Quantum Max Cut on a graph with 7 vertices and 12 edges

On 7 qubits, hᵢⱼ = (1 − SWAPᵢⱼ)/2 projects on a singlet. Bound the top eigenvalue λ of Σ hᵢⱼ over the 12 edges 1–2, 1–6, 2–3, 2–5, 2–7, 3–4, 3–5, 4–5, 4–6, 5–6, 5–7, 6–7.

Bounds are rounded outwards (lower ones down, upper ones up). Percentages come from the printed bounds, and the share of λ that the matching achieves is rounded down.

Any state's score bounds λ from below. A maximum cut, {1,4,5,7} | {2,3,6}, misses 2–3, 4–5, 5–7, and scores 9/2 as a product state. Singlets on the matching 2–7, 3–4, 5–6 leave 1/4 on the other edges, and score 3 + 9/4 = 5.25.

From above, a star of d edges has Σh ≤ (d+1)/2, so the positive parts of 2⟨h⟩ − 1 form a fractional matching. Its dual, yᵢ + yⱼ ≥ 1 with y = 1/2 on every vertex, gives λ ≤ (12 + 3.5)/2 = 7.75.

Squares of Hermitian operators are nonnegative, and expand by h² = h and {hᵢⱼ, hᵢₖ} = (hᵢⱼ + hᵢₖ − hⱼₖ)/2. Images are under (2 6)(3 4).
  (3 − 2(h₁₂ + h₁₆))² = 9 − 6(h₁₂ + h₁₆) − 2h₂₆, weight 13
  (4 − 2(h₁₂ + h₂₃ + h₂₇) − h₂₅)² = 16 − 7(h₁₂ + h₂₃ + h₂₇) − 4h₂₅ − 2(h₁₃ + h₁₇ + h₃₇) − (h₁₅ + h₃₅ + h₅₇), weight 3, 2 images
  (9 − 4h₁₂ − 5h₂₃ − 3(h₂₅ + h₂₇))² = 81 − 34h₁₂ − 40h₂₃ − 27(h₂₅ + h₂₇) − 10h₁₃ − 6(h₁₅ + h₁₇) − 7.5(h₃₅ + h₃₇) − 4.5h₅₇, weight 6, 2 images
  (5 − 3(h₂₃ + h₃₄) − 2h₃₅)² = 25 − 13.5(h₂₃ + h₃₄) − 10h₃₅ − 4.5h₂₄ − 3(h₂₅ + h₄₅), weight 3, 2 images
  (3 − 2(h₂₅ + h₂₇ + h₅₇))² = 9 − 6(h₂₅ + h₂₇ + h₅₇), weight 20, 2 images
  (3 − 2(h₃₄ + h₃₅ + h₄₅))² = 9 − 6(h₃₄ + h₃₅ + h₄₅), weight 36
The weighted sum is ≥ 0, with constant 13×9 + 2×3×16 + 2×6×81 + 2×3×25 + 2×20×9 + 36×9 = 2019. Dropping non-edges, each coefficient of −h should reach 303:
  1–2, 1–6: 13×6 + 3×7 + 6×34 = 303
  2–3, 4–6: 3×7 + 6×40 + 3×13.5 = 301.5, short by 1.5 each
  2–5, 5–6: 3×4 + 6×27 + 3×3 + 20×6 = 303
  2–7, 6–7: 3×7 + 6×27 + 20×6 = 303
  3–4: 2×3×13.5 + 36×6 = 297, short by 6
  3–5, 4–5: 3×1 + 6×7.5 + 3×10 + 3×3 + 36×6 = 303
  5–7: 2×3×1 + 2×6×4.5 + 2×20×6 = 300, short by 3
Since h ≤ 1, λ ≤ (2019 + 12)/303 < 6.7030.

Diagonalization certifies 6.09338 ≤ λ ≤ 6.09339. Measured from the lower end, the stars are 27% off and these squares 10%. At level k of a hierarchy, a semidefinite program finds the best sum of squares of degree-k polynomials in Paulis or swaps:
  Pauli level 1 (13 moments): λ ≤ 7.9010, 30% off
  swap level 1 (70 moments): λ ≤ 6.2265, 2.2% off
  Pauli level 2 (70 moments): λ ≤ 6.1754, 1.3% off
  swap level 2 (127 moments, 0.6 s): λ ≤ 6.09339, <0.001% off

Uncertified ⟨h⟩ at swap level 1 (in brackets, the top eigenstate), for one edge of each symmetry class: 0.68 (0.65) on 1–2, 0.56 (0.34) on 2–3, 0.30 (0.66) on 2–5, 0.55 (0.64) on 2–7, 0.52 (0.97) on 3–4, 0.49 (0.27) on 3–5, 0.57 (0.002) on 5–7. The relaxation puts 7.664 on the 21 pairs within {1…7}, where a total spin ≥ 1/2 allows (7 − 1)(7 + 3)/8 = 7.5. That constraint alone gives 6.1927, closing 25% of the gap.

Total spin 7/2 scores 0. For each lower total spin S, the top eigenvalue, and its bound from swap level 1 with ⟨hS²⟩ = S(S+1)⟨h⟩ imposed:
  S = 5/2, irrep [6,1], dimension 7 − 1 = 6: x/2 ≈ 3.118, where x² − 8x + 11 = 0; bound 3.119
  S = 3/2, irrep [5,2], dimension 21 − 7 = 14: 5.126; bound 5.150
  S = 1/2, irrep [4,3], dimension 35 − 21 = 14: 6.093; bound 6.173
Only S = 1/2 has a bound reaching λ.

By the printed squares alone, the matching achieves 5.25/6.7030 ≥ 78.3% of λ.